The vertical singlet–triplet gap of pyrylium, by partitioning

Pyrylium, C₅H₅O⁺, is the planar ring O–CH–CH–CH–CH–CH, numbered 1 to 6 in that order. The ring atoms lie on a circle in the yz plane, with z pointing from its centre to O1 and numbers increasing from +z towards +y, and outside bonds are radial. Its bonds, and their symmetric copies, are O1–C2 = 1.32, C2–C3 = 1.38, C3–C4 = 1.40 and C–H = 1.09 Å. Ĥ is the Coulomb Hamiltonian of 6 π electrons (36 more are frozen) in 6 orbitals: π₁² π₂² π₃² of Hartree–Fock (RHF) in cc-pVDZ, and the 3 virtual π combinations closest to the STO-3G space. Its rounded integrals define a finite-basis problem, not the continuum one. Energies are in mEh, with totals counted from E(RHF) = −266.866 Eh. The Fock levels are π₁ −881 (66% on O1), π₂ −646 (35% on C4), π₃ −579 (26% each on C2 and C6), π₄ −86 (37% on C4), π₅ 7 (26% each on C3 and C5) and π₆ 197 (27% on C4). Percentages are uncertified weights of orbitals on atoms and, below, of vectors in excitations i → a of the RHF determinant (only the largest are listed). The active orbitals are then relaxed to minimize the mean energy of the two states below (CASSCF), and keep their names.

Bound G = E(triplet) − E(singlet) between the lowest states of each spin in these orbitals (labels in C₂v), from growing sets of perturbatively selected configurations. Bounds are rounded outwards. Widths are taken from the printed bounds; other table entries, intermediate steps and diagnostics use unrounded values.

As an exception, the bounds on G come from the printed bounds on the two energies. The Ritz bound U is rounded up.

Each set starts from the heaviest configuration in its spin's lowest state, as found by an untimed diagonalization. The kept configurations give a Ritz bound U, with residual r. Replacing Ĥ's block among the others by anything smaller gives a lower bound, as a small Schur complement. Two choices are a flat floor q, and a scaled diagonal U + κ(D − U), with D each configuration's mean energy. The best q and κ are found from that whole block, and proved by Cholesky factorizations. For small r, the scaled bound is usually about U − e₂/κ, where e₂ = Σr²/(D − U) is the second-order correction.

The singlet (95 ¹A₁ states) starts from RHF's occupations. Its largest second-order terms are 11.1 (π₃² → π₅²), 10.7 (π₂ π₃ → π₄ π₅) and 8.53 (π₃² → π₄²). With a residual norm of 220.35 and q = 183, the flat bound is 92.22 − √(90.78² + 220.35²) ≈ −146.1.
kept | ms | U | ‖r‖ | q | flat bound | e₂ | κ | scaled bound | state that limits κ
1 | 9 | 1.5 | 220 | 183 | −146.1 | 64.8 | 0.38 | −116.5 | 37% π₂ → π₄
3 | 8 | −16.2 | 192 | 197 | −130.8 | 41.7 | 0.42 | −97.5 | 42% π₂ → π₄
8 | 8 | −36.0 | 154 | 249 | −107.5 | 22.0 | 0.50 | −78.4 | 22% π₁ π₂ → π₄²
14 | 9 | −46.6 | 125 | 254 | −100.0 | 13.1 | 0.52 | −73.4 | 20% π₁ π₂ → π₄²
25 | 9 | −58.1 | 73.2 | 288 | −77.8 | 3.71 | 0.60 | −65.4 | 11% π₁ π₂ π₃ → π₄ π₅ π₆
43 | 11 | −60.8 | 49.5 | 763 | −64.2 | 1.46 | 0.68 | −63.2 | 10% π₁ π₃² → π₄ π₆²
With 25 kept, the scaled bound is 2.8 under the uncertified −62.607, and the flat one 15. Plain U − e₂ is no bound: with 3 kept it gives −57.9, above that −62.607.

The triplet (96 ³B₂ states) starts from π₃ → π₄. Its largest second-order terms are 10.5 (π₂ π₃ → π₄ π₆), 4.75 (π₂² → π₄ π₅) and 3.20 (π₂² π₃ → π₄ π₅²). With a residual norm of 167.03 and q = 199, the flat bound is 165.62 − √(33.38² + 167.03²) ≈ −4.8.
kept | ms | U | ‖r‖ | q | flat bound | e₂ | κ | scaled bound | state that limits κ
1 | 9 | 132.3 | 167 | 199 | −4.8 | 43.4 | 0.24 | 28.7 | 56% π₂ → π₅
4 | 8 | 122.5 | 151 | 207 | 3.7 | 31.5 | 0.29 | 43.7 | 49% π₂ → π₅
7 | 10 | 113.4 | 142 | 228 | 10.1 | 23.2 | 0.39 | 59.3 | 52% π₂ → π₅
15 | 8 | 100.3 | 94.6 | 233 | 35.9 | 9.74 | 0.43 | 75.7 | 53% π₂ → π₅
25 | 8 | 94.6 | 76.3 | 265 | 50.9 | 5.01 | 0.56 | 84.5 | 32% π₂ → π₅
43 | 11 | 90.0 | 42.5 | 535 | 84.2 | 1.35 | 0.65 | 87.5 | 27% π₁ π₂ → π₅ π₆
With 25 kept, the scaled bound is 3.8 under the uncertified 88.277, and the flat one 37. Plain U − e₂ is no bound: with 1 kept it gives 88.9, above that 88.277. Ignoring the signs outside the kept 25, as Gershgorin's discs do, would cut κ from 0.56 to 0.01.

Factorizations show that no other symmetry of either spin in this space falls below its bound. Row by row, with the better lower bound, G lies in [27.2, 248.8], [59.9, 220.0], [95.3, 191.8], [122.3, 173.7], [142.6, 160.0] and [148.3, 153.2]. The last is [4.03, 4.17] eV, with a width of 3.2% of the uncertified |G| = 150.9 mEh. In this space the singlet is lower, as row 1 is the first to show.